The one-dimensional exponential model of [Li–Li–H]³⁺

Four electrons on a continuous line repel by w(r) = exp(−r/2), in atomic units. Fixed nuclei of charges 3, 3 and 1 at x = −2.75, −0.25 and 2.75 attract each with v(x) = −3 exp(−|x + 2.75|/2) − 3 exp(−|x + 0.25|/2) − exp(−|x − 2.75|/2). E is the lowest triplet. Nuclear repulsion is not included.

Bounds, including those on v, orbital energies and Onsager's cost, are rounded outwards (lower ones down, upper ones up). Gaps and the percentage recovered come from the printed numbers.

Cutting the line at ±10 with Neumann conditions can only lower E, and v ≥ −0.105 outside. With one, two, three or four electrons out there, their repulsion dropped and the rest bounded as below, the energy is at least −8.219 − 0.105 = −8.324, −6.174 − 2 × 0.105 = −6.384, −3.368 − 3 × 0.105 = −3.683 or −4 × 0.105 = −0.420. So a lower bound for |x| < 10 holds on the whole line, up to −8.324.

At the nuclei, v(−2.75) = −3 − 3 exp(−1.25) − exp(−2.75) = −3.923, v(−0.25) = −3 exp(−1.25) − 3 − exp(−1.5) = −4.083 and v(2.75) = −3 exp(−2.75) − 3 exp(−1.5) − 1 = −1.861. Inside the cuts, orbitals 1 to 5 have energies of at least −3.368, −2.910, −2.099, −1.610, −1.197. Dropping w gives E ≥ −2 × 3.368 − 2.910 − 2.099 = −11.745.

Onsager: w is positive definite, so the four electrons with countercharges 1.4, 1.5 and 0.5 at −2.75, −0.25 and 2.75 have energy ≥ 0, self-terms included. In place of their repulsion, v becomes −1.6 exp(−|x + 2.75|/2) − 1.5 exp(−|x + 0.25|/2) − 0.5 exp(−|x − 2.75|/2), at a cost of ½(4 + 1.4² + 1.5² + 0.5²)w(0) + 2.1w(2.5) + 0.75w(3) + 0.7w(5.5) ≤ 5.044. The new levels inside the cuts give E ≥ −2 × 1.676 − 1.298 − 0.812 − 5.044 = −10.506, recovering 51% of w's effect (about 2.44).

A preliminary trial state gives E ≤ −9.3. Bazley's inequality w ≥ P[P(w + c)⁻¹P]⁻¹P − c holds for any projection P and shift c > 0. If P keeps the orbital products with energy under the cutoff −9.3 + 6c, all others stay at or above −9.3, and a finite matrix gives the bound. Projected singly, the pairs in the orbitals (1,1,2,3), even or odd under exchange, would trade means for harmonic means:
pair | number | ⟨w⟩ | 1/⟨1/(w + 0.1)⟩ − 0.1
(1,1) even | 1 | 0.608 | 0.528
(1,2) odd | 1.5 | 0.521 − 0.152 ≈ 0.369 | 0.324
(1,2) even | 0.5 | 0.521 + 0.152 ≈ 0.673 | 0.605
(1,3) odd | 1.5 | 0.454 − 0.058 ≈ 0.396 | 0.338
(1,3) even | 0.5 | 0.454 + 0.058 ≈ 0.512 | 0.363
(2,3) odd | 1 | 0.430 − 0.091 ≈ 0.339 | 0.243
First order is about −11.745 + 0.608 + 1.5 × 0.369 + 0.5 × 0.673 + 1.5 × 0.396 + 0.5 × 0.512 + 0.339 ≈ −9.058. The cutoff −8.7 keeps 56 triplets and gives −9.330. The best trial state's main configurations in the first eight orbitals have these uncertified weights.
orbitals | energy | in that matrix's lowest state | in the best trial state
(1,1,2,3) | −2 × 3.368 − 2.910 − 2.099 = −11.745 | 0.6083 | 0.6044
(1,1,2,4) | −2 × 3.368 − 2.910 − 1.610 = −11.256 | 0.1942 | 0.1946
(1,1,2,5) | −2 × 3.368 − 2.910 − 1.197 = −10.843 | 0.1180 | 0.1195
(1,1,3,4) | −2 × 3.368 − 2.099 − 1.610 = −10.445 | 0.0305 | 0.0318
(1,2,2,4) | −3.368 − 2 × 2.910 − 1.610 = −10.798 | 0.0175 | 0.0168
(1,2,2,3) | −3.368 − 2 × 2.910 − 2.099 = −11.287 | 0.0111 | 0.0103
(1,2,3,3) | −3.368 − 2.910 − 2 × 2.099 = −10.476 | 0.0048 | 0.0047
all others | – | 0.0156 | 0.0179

Rayleigh–Ritz with walls at ±10 gives upper bounds, and gaps are relative to w's effect, 2.44.
c | cutoff | Neumann states | lower | upper | gap | time
0.1 | −8.7 | 56 | −9.330 | −9.304 | 1.1% | 50 ms
0.3 | −7.5 | 179 | −9.3158 | −9.3070 | 0.36% | 90 ms
0.7 | −5.1 | 1015 | −9.3105 | −9.3081 | 0.098% | 0.63 s
With fewer states, Neumann cuts at ±4 give −9.510 inside but only −10.442 outside, and walls there give −9.061. Neumann cuts at ±6 give −9.315 inside and −8.992 outside, and walls there give −9.305. Altogether −9.3105 ≤ E ≤ −9.3081.

Moving the three nuclei gives:
spacings | nuclear repulsion | that plus E
1.5, 2 | 9w(1.5) + 3w(2) + 3w(3.5) = 5.8763 | [−5.0396, −5.0362]
2, 2.5 | 9w(2) + 3w(2.5) + 3w(4.5) = 4.4866 | [−5.5892, −5.5844]
2.5, 3 | 9w(2.5) + 3w(3) + 3w(5.5) = 3.43972 | [−5.8708, −5.8683]
3, 3.5 | 9w(3) + 3w(3.5) + 3w(6.5) = 2.6458 | [−6.0081, −6.0043]
4, 4.5 | 9w(4) + 3w(4.5) + 3w(8.5) = 1.5770 | [−6.1045, −6.0960]
The total falls at each step outwards.